Anticommuting sets for the transverse-field Ising model on an infinite zigzag ladder

Each site has a spin ½ with Pauli matrices X, Y, Z, and a string is a product of these. H is the sum of h over all shifts of the site numbers by multiples of 2. Enclose the ground-state energy per cell, e₀, for
  (a) h = Z₁Z₂ + Z₁Z₃ − 3Z₂Z₃ + Z₂Z₄ − X₁ − 3X₂
  (b) h = −2Z₁Z₂ − 2Z₁Z₃ − 2Z₂Z₃ − 2Z₂Z₄ − X₁ − X₂
  (c) h = −Z₁Z₂ − Z₁Z₃ − Z₂Z₃ − Z₂Z₄ − X₁ − X₂

Bounds are rounded outwards (lower ones down, upper ones up). Percentages come from the rounded numbers as printed.

(a) Giving each term its own lowest eigenvalue, e₀ ≥ −10. After averaging the state over shifts, a string and its shifts have the same mean. These terms anticommute:
  Z₁Z₂ with X₁, X₂
  Z₁Z₃ with X₁, X₃
  Z₂Z₃ with X₂, X₃
  Z₂Z₄ with X₂, X₄
A sum Σ aP of mutually anticommuting strings squares to Σ a², so it is at least −√(Σ a²). Splitting the terms into such groups,
  −X₁ + Z₁Z₂ ≥ −√(1 + 1) = −√2
  −3X₂ − 3Z₂Z₃ ≥ −√(9 + 9) = −3√2
  Z₁Z₃ + Z₂Z₄ ≥ −2 (term by term)
and e₀ ≥ −2 − 4√2 ≥ −7.6569.

Putting a = ⟨P⟩ gives Σ⟨P⟩² ≤ 1 on any such set. These inequalities can be added with weights, even where the sets overlap. The weighted sets
  1 × {Z₁Z₂, X₁}
  1 × {Z₁Z₂, X₂}
  2 × {Z₁Z₃, X₁}
  6 × {Z₂Z₃, X₂}
  2 × {Z₂Z₄, X₂}
add up to 2⟨Z₁Z₂⟩² + 2⟨Z₁Z₃⟩² + 6⟨Z₂Z₃⟩² + 2⟨Z₂Z₄⟩² + 3⟨X₁⟩² + 9⟨X₂⟩² ≤ 12. By Cauchy–Schwarz, with each squared coupling divided by its coefficient in that sum,
  ⟨h⟩² ≤ 12·(1/2 + 1/2 + 9/6 + 1/2 + 1/3 + 9/9) = 52,
so e₀ ≥ −2√13 ≥ −7.2112.

For an upper bound, start from the uniform mixture with Z₁Z₂ = −1, Z₂Z₃ = 1, repeated every two sites. With c = cos θ and s = sin θ, U = exp(iθG/2) has U†PU = cP + i·sPG if P anticommutes with G. Apply U, with all its repeats, for
  G = Z₁Y₂, c₁ = 15/17, s₁ = 8/17
Only products of the fixed strings have nonzero means in the starting state, so ⟨Z₁Z₂⟩ = −c₁ = −15/17, ⟨Z₁Z₃⟩ = −1, ⟨Z₂Z₃⟩ = c₁ = 15/17, ⟨Z₂Z₄⟩ = −c₁² = −225/289, ⟨X₁⟩ = 0, ⟨X₂⟩ = s₁ = 8/17. This gives ⟨h⟩ = −15/17 − 1 − 3·(15/17) − 225/289 − 3·(8/17) = −1942/289 ≤ −6.7197.

Hence −7.2112 ≤ e₀ ≤ −6.7197, a gap of 7.3% of the trial energy's depth below the spectrum's mean (at 0). A ring of 12 sites gives −6.818 (uncertified).

(b) Term by term, e₀ ≥ −10. Grouping the terms,
  −X₁ − 2Z₁Z₂ ≥ −√(1 + 4) = −√5
  −X₂ − 2Z₂Z₃ ≥ −√(1 + 4) = −√5
  −2Z₁Z₃ − 2Z₂Z₄ ≥ −4 (term by term)
and e₀ ≥ −4 − 2√5 ≥ −8.4722.

The weighted sets
  1 × {Z₁Z₂, X₁}
  1 × {Z₁Z₃, X₁}
  1 × {Z₂Z₃, X₂}
  1 × {Z₂Z₄, X₂}
add up to ⟨Z₁Z₂⟩² + ⟨Z₁Z₃⟩² + ⟨Z₂Z₃⟩² + ⟨Z₂Z₄⟩² + 2⟨X₁⟩² + 2⟨X₂⟩² ≤ 4. By Cauchy–Schwarz,
  ⟨h⟩² ≤ 4·(4 + 4 + 4 + 4 + 1/2 + 1/2) = 68,
so e₀ ≥ −2√17 ≥ −8.2463.

For an upper bound, take the uniform mixture with Z₁Z₂ = Z₁Z₃ = 1, repeated every two sites. Only products of the fixed strings have nonzero means, so ⟨Z₂Z₃⟩ = ⟨Z₂Z₄⟩ = 1, ⟨X₁⟩ = ⟨X₂⟩ = 0. This gives ⟨h⟩ = −2 − 2 − 2 − 2 = −8.

Hence −8.2463 ≤ e₀ ≤ −8, a gap of 3.1% of the trial energy's depth below the spectrum's mean (at 0). A ring of 12 sites gives −8.125.

(c) Term by term, e₀ ≥ −6. Grouping the terms,
  −X₁ − Z₁Z₂ ≥ −√(1 + 1) = −√2
  −X₂ − Z₂Z₃ ≥ −√(1 + 1) = −√2
  −Z₁Z₃ − Z₂Z₄ ≥ −2 (term by term)
and e₀ ≥ −2 − 2√2 ≥ −4.8285.

The weighted sets
  1 × {Z₁Z₂, X₁}
  1 × {Z₁Z₃, X₁}
  1 × {Z₂Z₃, X₂}
  1 × {Z₂Z₄, X₂}
add up to ⟨Z₁Z₂⟩² + ⟨Z₁Z₃⟩² + ⟨Z₂Z₃⟩² + ⟨Z₂Z₄⟩² + 2⟨X₁⟩² + 2⟨X₂⟩² ≤ 4. By Cauchy–Schwarz,
  ⟨h⟩² ≤ 4·(1 + 1 + 1 + 1 + 1/2 + 1/2) = 20,
so e₀ ≥ −2√5 ≥ −4.4722.

For an upper bound, take these blocks side by side (unnormalized, with Z = 1 on ↑), repeated every two sites:
  7|↑⟩ + |↓⟩ on site 1, with ⟨X₁⟩ = 7/25, ⟨Z₁⟩ = 24/25
  7|↑⟩ + |↓⟩ on site 2, with ⟨X₂⟩ = 7/25, ⟨Z₂⟩ = 24/25
A term's mean is the product of its parts' means in the blocks. This gives ⟨h⟩ = −(24/25)·(24/25) − (24/25)·(24/25) − (24/25)·(24/25) − (24/25)·(24/25) − 7/25 − 7/25 = −4.2464.

Hence −4.4722 ≤ e₀ ≤ −4.2464, a gap of 5.3% of the trial energy's depth below the spectrum's mean (at 0). A ring of 12 sites gives −4.251.